BHe⁶⁺ at a bond length of 1: a lower bound from the local energy, built term by term

An electron moves around two fixed nuclei on the z axis: A, of charge 5, at z = −0.5, and B, of charge 2, at z = 0.5. The boron nucleus is A, not B. The electron's distances are a from A and b from B. E is the ground-state energy. In atomic units, without the constant Coulomb energy between A and B,
  H = −∇²/2 + V, with V = −5/a − 2/b.
A large variational calculation gives E ≈ −14.5183 (computed), and the continuum starts at 0. The task is to prove a lower bound without a basis set.

Use the prolate spheroidal coordinates λ = a + b and μ = a − b, and let p = λ² − μ², so that λ ≥ 1, −1 ≤ μ ≤ 1 and V = 6μ/p − 14λ/p. The lowest state is unique and has no nodes, so it is a function of λ and μ. With Δ = ∇²,
  |∇λ|² = 4(λ² − 1)/p, |∇μ|² = 4(1 − μ²)/p, ∇λ·∇μ = 0, Δλ = 8λ/p, Δμ = −8μ/p.

The local energy of φ = exp(−S) is
  W = Hφ/φ = V + ΔS/2 − |∇S|²/2.
For any state ψ of this form, integration by parts gives ⟨ψ|H − W|ψ⟩ = ∫|∇ψ − ψ∇φ/φ|²/2 ≥ 0, so E ≥ inf W (Barta's inequality). Here S must be finite inside the region. It may have cusps, but no kink across a surface, which would add a delta function to W. W is concave in the coefficients of S, so optimizing them is a convex problem with one constraint for each configuration, and only a few constraints are active. Adding a multiple of f to S changes W at the rate Δf/2 − ∇S·∇f. It can raise the best bound by at most its coefficient times the sum of these rates, weighted by the active constraints' Lagrange multipliers. Limits are for ε → 0⁺. Where W diverges, the constraint is that its leading coefficient is not negative, and the rates are those of that coefficient. The rates use the printed coefficients. Multipliers and optimized values are only computed. The multipliers add up to 1, apart from those where W diverges, and negligible ones are left out. “Proved” means that W ≥ the bound, with its denominators cleared, was verified rigorously for all configurations by Bernstein subdivision. Proved bounds are rounded down, and the gaps and their percentages come from the bounds and E as printed.

Start with S = αλ + βμ, for which
  W = −2α²(λ² − 1)/p − 2β²(1 − μ²)/p + 2(2α − 7)λ/p + 2(3 − 2β)μ/p.
With β = 1.5 and α = 3.5, E ≥ −24.5 is proved, which leaves a gap of 10 to the computed E.
At the optimum, the active constraints are:
  (1) λ = 1.5, μ = 1 (on the axis, 0.25 from B): W = −2α² + 4.8α − 3.2β − 12, multiplier 1
  (2) λ = 1, μ = ε − 1 (at A): εW → 2α + 2β − 10, multiplier 3.1
  (3) λ = 1 + ε, μ = 1 (at B): εW → 2α − 2β − 4, multiplier 1.5
Constraint (1) lies on μ = 1, where
  W = −2α² + 2(3 − 2β)/(λ² − 1) + 2(2α − 7)λ/(λ² − 1).

Each new term comes from a scan of simple ones, with constants sized from the variational wave function. Every candidate in turn is added, with all the coefficients roughly optimized, and one is picked by how much of the gap it closes, with a penalty for a long Δf. The other candidates shown are sampled afterwards, favouring those that gain, but leaving out any that beat it or nearly tie. Pairs of the candidates shown are tried too, though some may be skipped. A pair is kept only if it looks clearly better than those tried that include the term picked and have no tiny coefficient. The search also tries dropping a term that it added earlier, or changing any constant in it. These tries are reported only when they are adopted.

Round 1. About 25 candidates are tried for a term γf, including these:
  f = λμ, Δf = 0.
  f = ln(1.5 − μ), Δf = (8μ/(1.5 − μ) − 4(1 − μ²)/(1.5 − μ)²)/p.
  f = ln(0.5 + λ − μ), Δf = (8(λ + μ)/(0.5 + λ − μ) + 4(μ² − λ²)/(0.5 + λ − μ)²)/p.
  f = ln(λ² + μ²), Δf = 8(2 + λ² + μ²)/(λ² + μ²)².
  f = μ²/(5 + λ), Δf = (8(1 − 3μ²)/(5 + λ) − 8λμ²/(5 + λ)² + 8μ²(λ² − 1)/(5 + λ)³)/p.
  f = ln(2 − μ²), Δf = (8(3μ² − 1)/(2 − μ²) + 16(μ⁴ − μ²)/(2 − μ²)²)/p.
With all the coefficients optimized again:
  f | rates at (1), (2), (3) | weighted sum | best γ | bound
  λμ | −14, 0, 0 | −14 | no gain (meaning under about 1% of what is left to gain)
  ln(1.5 − μ) | 6.4, −0.8, 4 | 9.9 | 1.4 | −14.7
  ln(0.5 + λ − μ) | −8, 0, 8 | 4 | no gain
  ln(λ² + μ²) | −11, 0, 0 | −11 | no gain
  μ²/(5 + λ) | −0.75, −0.72, −0.72 | −4.1 | −3.1 | −15.3
  ln(2 − μ²) | 6.4, 4, 4 | 25 | 0.52 | −15.8
Keep ln(1.5 − μ), so that S = αλ + βμ + γ ln(1.5 − μ).
With γ = 1.37, β = 3.017 and α = 2.56, E ≥ −14.676 is proved, which leaves a gap of 0.16.
At the optimum, the active constraints are:
  (1) λ = 1.214, μ = −0.82 (0.20 from A): multiplier 0.97
  (2) λ = 1.214, μ = 0.85 (0.18 from B): multiplier 0.03

Round 2. About 20 candidates are tried for a term δf, including these:
  f = ln(1 + λ), Δf = 4/(λ² − μ²).
  f = μ/λ, Δf = −8(μ/λ³ + μ/λ)/p.
  f = 1/λ², Δf = 8(1/λ² − 3/λ⁴)/p.
  f = λμ.
  f = ln(5 + λ²), Δf = (8(3λ² − 1)/(5 + λ²) + 16(λ² − λ⁴)/(5 + λ²)²)/p.
  f = μ⁴, Δf = 16(3μ² − 5μ⁴)/p.
  f = ln(2 − μ²).
With all the coefficients optimized again:
  f | rates at (1), (2) | weighted sum | best δ | bound
  ln(1 + λ) | −0.24, −0.25 | −0.24 | −0.30 | −14.602
  μ/λ | −0.98, −3.6 | −1.1 | −0.041 | −14.643
  1/λ² | 3.3, 3.5 | 3.3 | 0.018 | −14.624
  λμ | 0.15, −7.1 | −0.068 | no gain
  ln(5 + λ²) | 0.20, 0.21 | 0.20 | 0.35 | −14.607
  μ⁴ | 6.3, −8.0 | 5.9 | 0.0096 | −14.628
  ln(2 − μ²) | −2.3, 5.3 | −2.1 | −0.025 | −14.635
Keep ln(1 + λ), so that S = αλ + βμ + γ ln(1.5 − μ) + δ ln(1 + λ).
With δ = −0.3, γ = 1.36, β = 3.005 and α = 2.701, E ≥ −14.604 is proved, which leaves a gap of 0.086.
At the optimum, the active constraints are:
  (1) λ = 1.199, μ = −0.82 (0.19 from A): multiplier 0.81
  (2) λ = 1.167, μ = −0.82 (0.17 from A): multiplier 0.11
  (3) λ = 1/ε + 1, μ = 0 (far away, in the midplane): W → −2α², multiplier 0.05
  (4) λ = 1.189, μ = 0.85 (0.17 from B): multiplier 0.03
Constraint (3) lies on λ = 1/ε + 1, where
  W → −2α².

Round 3. Try other constants in the term ln(1.5 − μ), written as ln(1 + k − μ):
  k = 0.1: −15.135
  k = 0.2: −14.580
  k = 1: −14.692
  k = 3: −14.908
Keep k = 0.2, so that S = αλ + βμ + γ ln(1.2 − μ) + δ ln(1 + λ).
With δ = −0.303, γ = 0.93, β = 2.886 and α = 2.7, E ≥ −14.582 is proved, which leaves a gap of 0.064.
At the optimum, the active constraints are:
  (1) λ = 1.196, μ = −0.83 (0.18 from A): multiplier 0.9
  (2) λ = 1/ε + 1, μ = 0 (far away, in the midplane): W → −2α², multiplier 0.05
  (3) λ = 1.186, μ = 0.77 (0.21 from B): multiplier 0.05

Round 4. About 16 candidates are tried for a term ηf, including these:
  f = μ⁴.
  f = 1/λ².
  f = ln(2 + λ − μ), Δf = (8(λ + μ)/(2 + λ − μ) + 4(μ² − λ²)/(2 + λ − μ)²)/p.
  f = ln(5 + λ − μ), Δf = (8(λ + μ)/(5 + λ − μ) + 4(μ² − λ²)/(5 + λ − μ)²)/p.
With all the coefficients optimized again:
  f | rates at (1), (2), (3) | weighted sum | best η | bound
  μ⁴ | 6.0, 0, −2.4 | 5.3 | 0.0067 | −14.548
  1/λ² | 2.8, 0, 2.2 | 2.6 | 0.00046 | −14.579
  ln(2 + λ − μ) | −0.099, 0, 2.1 | 0.016 | no gain
  ln(5 + λ − μ) | −0.026, 0, 1.0 | 0.027 | no gain
Keep μ⁴, so that S = αλ + βμ + γ ln(1.2 − μ) + δ ln(1 + λ) + ημ⁴.
With η = 0.007, δ = −0.305, γ = 0.97, β = 2.9246 and α = 2.697, E ≥ −14.55 is proved, which leaves a gap of 0.032.
At the optimum, the active constraints are:
  (1) λ = 1.2, μ = −0.7 (0.25 from A): multiplier 0.74
  (2) λ = 1.19, μ = −1 (on the axis, 0.095 from A): multiplier 0.18
  (3) λ = 1/ε + 1, μ = 0 (far away, in the midplane): W → −2α², multiplier 0.05
  (4) λ = 1.199, μ = 0.77 (0.21 from B): multiplier 0.03
Constraint (2) lies on μ = −1, where
  W = 4δλ/((1 + λ)(λ² − 1)) − 2δ/(1 + λ)² + 2(22β − 10γ − 88η − 33)/(11(λ² − 1)) + 2(2α − 7)λ/(λ² − 1) − 2(α + δ/(1 + λ))².

Round 5. About 14 candidates are tried for a term ζf, including these:
  f = ln(5 + λ − μ).
  f = 1/λ².
  f = μ⁵, Δf = 40(2μ³ − 3μ⁵)/p.
  f = μ/λ.
  f = λμ.
  f = μ²/(5 + λ).
  f = ln(λ² + μ²).
With all the coefficients optimized again:
  f | rates at (1), (2), (3), (4) | weighted sum | best ζ | bound
  ln(5 + λ − μ) | 0.32, −1.2, 0, 0.92 | 0.048 | 0.013 | −14.5475
  1/λ² | 2.3, 4.5, 0, 2.6 | 2.6 | 0.00048 | −14.5469
  μ⁵ | −10, 48, 0, 0.083 | 1.2 | 0.016 | −14.5346
  μ/λ | −2.4, 6.6, 0, −3.4 | −0.69 | no gain
  λμ | −2.88, 10.2, 0, −5.66 | −0.47 | no gain
  μ²/(5 + λ) | 0.847, −3.12, 0, −0.922 | 0.038 | 0.022 | −14.5476
  ln(λ² + μ²) | 2.1, −7.1, 0, −3.3 | 0.18 | no gain
Keep μ⁵, so that S = αλ + βμ + γ ln(1.2 − μ) + δ ln(1 + λ) + ημ⁴ + ζμ⁵.
With ζ = 0.016, η = 0.0315, δ = −0.305, γ = 1.01, β = 2.9636 and α = 2.6956, E ≥ −14.535 is proved, which leaves a gap of 0.017.

In all, S = 2.6956λ + 2.9636μ + 1.01 ln(1.2 − μ) − 0.305 ln(1 + λ) + 0.0315μ⁴ + 0.016μ⁵
gives E ≥ −14.535. The gap is 0.17% of the first one, and 0.12% of the binding energy. Optimized, all the terms give −14.5346, and leaving out one that was added earlier would give:
  without ln(1.2 − μ): −15.03
  without ln(1 + λ): −14.608
  without μ⁴: −14.553